Sums of squares for the gap of a 6-state chain with a matrix-product ground state

On an infinite chain with the states |0⟩, |1⟩, |2⟩, |3⟩, |4⟩, |5⟩, Ω has amplitudes ⋯A(s₁)A(s₂)⋯, where
A(0) = [[0,0,3], [0,0,0], [0,0,0]]
A(1) = [[0,1,0], [0,0,−1], [0,0,0]]
A(2) = [[1,0,0], [0,1,0], [0,0,2]]
A(3) = [[0,0,0], [0,0,0], [2,0,0]]
A(4) = [[0,0,0], [2,0,0], [0,1,0]]
A(5) = [[2,0,0], [0,3,0], [0,0,1]]
In H = Σhᵢ, each h projects 2 adjacent sites on the kernel of their density matrix in Ω. Bound the bulk gap Δ.

All bounds are rounded outwards (lower ones down, upper ones up). The percentage width comes from the printed bounds, as does the percentage after “at least”, which is rounded down.

The entries of A(s₁)A(s₂) give the 2-site states that occur in Ω:
(1,1): 6|03⟩ + 2|14⟩ + |22⟩ + 2|25⟩ + 2|52⟩ + 4|55⟩
(1,2): 3|04⟩ + |12⟩ + 3|15⟩ + |21⟩ + 2|51⟩
(1,3): 6|02⟩ + 3|05⟩ − |11⟩ + 3|20⟩ + 6|50⟩
(2,1): −2|13⟩ + 2|24⟩ + 2|42⟩ + 4|45⟩ + 6|54⟩
(2,2): −|14⟩ + |22⟩ + 3|25⟩ + 2|41⟩ + 3|52⟩ + 9|55⟩
(2,3): −2|12⟩ − |15⟩ − |21⟩ + 6|40⟩ − 3|51⟩
(3,1): 4|23⟩ + 2|32⟩ + 4|35⟩ + 2|44⟩ + 2|53⟩
(3,2): 2|24⟩ + 2|31⟩ + |42⟩ + 3|45⟩ + |54⟩
(3,3): 4|22⟩ + 2|25⟩ + 6|30⟩ − |41⟩ + 2|52⟩ + |55⟩
They span 9 of 36 dimensions. Products of length 2 span all 3×3 matrices and 3 sites have exactly 9 zero-energy states. So on any longer stretch those differ only by their end indices, and Ω is the infinite chain's only one. The range of h, split into the parts P that it does not mix, is the orthogonal complement, spanned by these vectors:
P₁: |00⟩; |01⟩; |10⟩; |33⟩; |34⟩; |43⟩
P₂: |02⟩ − |50⟩; |05⟩ − |20⟩; |02⟩ − |05⟩ − |20⟩; |05⟩ + 3|11⟩
P₃: |25⟩ − |52⟩; |03⟩ − |14⟩ − 2|22⟩ − |25⟩ + 2|30⟩ + 2|41⟩; |14⟩ + 2|22⟩ − 2|25⟩ + |41⟩ − 2|52⟩ + |55⟩; |03⟩ − 3|14⟩ − |25⟩ − 3|41⟩ − |52⟩ + |55⟩; |03⟩ − 2|14⟩ + 2|22⟩ + |25⟩ − |30⟩ + 4|41⟩ + |52⟩ − 2|55⟩
P₄: |12⟩ + |21⟩ − |51⟩; |04⟩ + |12⟩ − |15⟩ − |21⟩; |04⟩ − 2|12⟩ + |21⟩ − |40⟩ − |51⟩; 2|15⟩ − 2|21⟩ − |40⟩ − 2|51⟩
P₅: |13⟩ + |24⟩ − |31⟩; |24⟩ + |42⟩ − |45⟩; |13⟩ + |31⟩ − |45⟩ + |54⟩; |13⟩ − |24⟩ + 2|42⟩
P₆: |23⟩ − |35⟩; |32⟩ − |44⟩; |32⟩ − |53⟩; |23⟩ − |44⟩ − |53⟩

The transfer map E(X) = ΣA(s)XA(s)ᵀ is [[5,1,9], [4,10,1], [4,1,5]] on X₁₁,X₂₂,X₃₃, [[7,−1], [2,5]] on X₁₂,X₂₃ (likewise transposed) and 4 on X₁₃ (likewise transposed). From (x − 4)²(x² − 12x + 37)²(x³ − 20x² + 84x + 95) = 0 its top eigenvalue is λ = 12.94, with left eigenvector L = diag(1, 0.7573, 1.228) and right R = diag(1, 1.599, 0.7049). The next in modulus is 7.98, so the correlation length is 2.07.

One site has density matrix [[0.159,0,0,0,0,0], [0,0.054,0,0,0,0], [0,0,0.143,0,0,0.185], [0,0,0,0.123,0,0], [0,0,0,0,0.125,0], [0,0,0.185,0,0,0.396]]. A single mode Σₓe^(ikx)(Oₓ − ⟨O⟩)Ω is orthogonal to Ω, so Δ is at most its energy f/S, where f and S are the Fourier sums over all x of ⟨O₀†HOₓ⟩ and of the connected Cₓ = ⟨O₀†Oₓ⟩. Cₓ and S come from unrounded values. The 9 best distinct bounds from the |s⟩⟨t|, with k the best multiple of π/2 or π/3 for each O:
O | ⟨O⟩ | C₀, C₁, C₂ | f | k | S | Δ ≤
|0⟩⟨0| | 0.159 | 0.134, −0.0254, 0.00886 | 0.1194 − 0.06087 cos k | 0 | 0.1209 | 0.485
|0⟩⟨5| | 0 | 0.396, 0.0246, 0.00761 | 0.496 − 0.150 cos k | 0 | 0.467 | 0.741
|3⟩⟨3| | 0.123 | 0.108, −0.0152, 0.0113 | 0.09998 − 0.04334 cos k | 0 | 0.1294 | 0.438
|4⟩⟨5| | 0 | 0.396, 0.0467, 0.0217 | 0.422 − 0.0895 cos k | 0 | 0.567 | 0.587
|5⟩⟨0| | 0 | 0.159, 0.0246, 0.00761 | 0.1732 − 0.02459 cos k | 0 | 0.2306 | 0.645
|5⟩⟨1| | 0 | 0.0536, 0.0217, 0.00821 | 0.03656 − 0.001637 cos k | 0 | 0.1202 | 0.291
|5⟩⟨3| | 0 | 0.123, 0.0191, 0.00589 | 0.1484 − 0.01905 cos k | 0 | 0.1786 | 0.725
|5⟩⟨4| | 0 | 0.125, 0.0467, 0.0217 | 0.09838 − 0.01134 cos k | 0 | 0.2963 | 0.294
|5⟩⟨5| | 0.396 | 0.239, 0.0663, 0.0381 | 0.2337 − 0.03578 cos k | 0 | 0.5712 | 0.347
Optimizing a plane wave of one tensor B that replaces the A's on 1, 2 sites (45, 270 parameters, 0.1 s) gives Δ ≤ 0.0875, 0.0826 at k = 0.

Lower bounds. Let εₘ be the least nonzero level of m consecutive terms with open ends. Terms more than 1 apart commute, so their products are ≥ 0, and ‖h‖ ≤ 1. Squaring the block and adding its translates, as Knabe did, then gives Δ ≥ (mεₘ − 1)/(m − 1), which no length below makes positive. More flexibly, a semidefinite program makes Σᵢⱼhᵢhⱼ/(m − |i − j|) − γΣhᵢ/m + Y⊗1 − 1⊗Y ≥ 0 on the block, where Y acts on the excited states of m − 1 terms, within each class of strings that they connect. Over all translates Y cancels and only distant products are missing, so H² ≥ γH and Δ ≥ γ.
m | largest matrix | εₘ ≥ | unknowns in Y | γ | seconds
2 | 38 | 0.2143 | 61 | fails (≈ −0.30) | 0.07
3 | 196 | 0.1643 | 2678 | 0.0310 | 8

What mattered at m = 3. Each version of that inequality is limited by a worst block state (uncertified), whose products at distance 0, 1, … add up to about the best γ, in units of its energy. With Y = 0 it has 25, 51, 24% of its energy on successive terms, whereas Y forces equal shares.
version | % of its energy in the leading parts of h | products by distance | γ
Y = 0 | P₃: 35, P₅: 23, P₄: 23, P₆: 12, the rest: 7 | 1.000, −1.246, 0.030 | none
no products beyond distance 1 | P₂: 25, P₃: 18, P₆: 18, P₁: 16, the rest: 23 | 1.000, −1.112 | none
full | P₃: 23, P₅: 22, P₄: 21, P₆: 15, the rest: 19 | 1.0000, −1.0096, 0.0406 | 0.0310
The best trial state puts 1, 2, 21, 31, 38, 7% of its energy in P₁, P₂, P₃, P₄, P₅, P₆.

So 0.0310 ≤ Δ ≤ 0.0826, a width of 62% of the upper bound. The level ε₃ exceeds Δ by at least 98%. A ring of 5 sites has gap 0.103 (uncertified), but these bounds are for the infinite chain.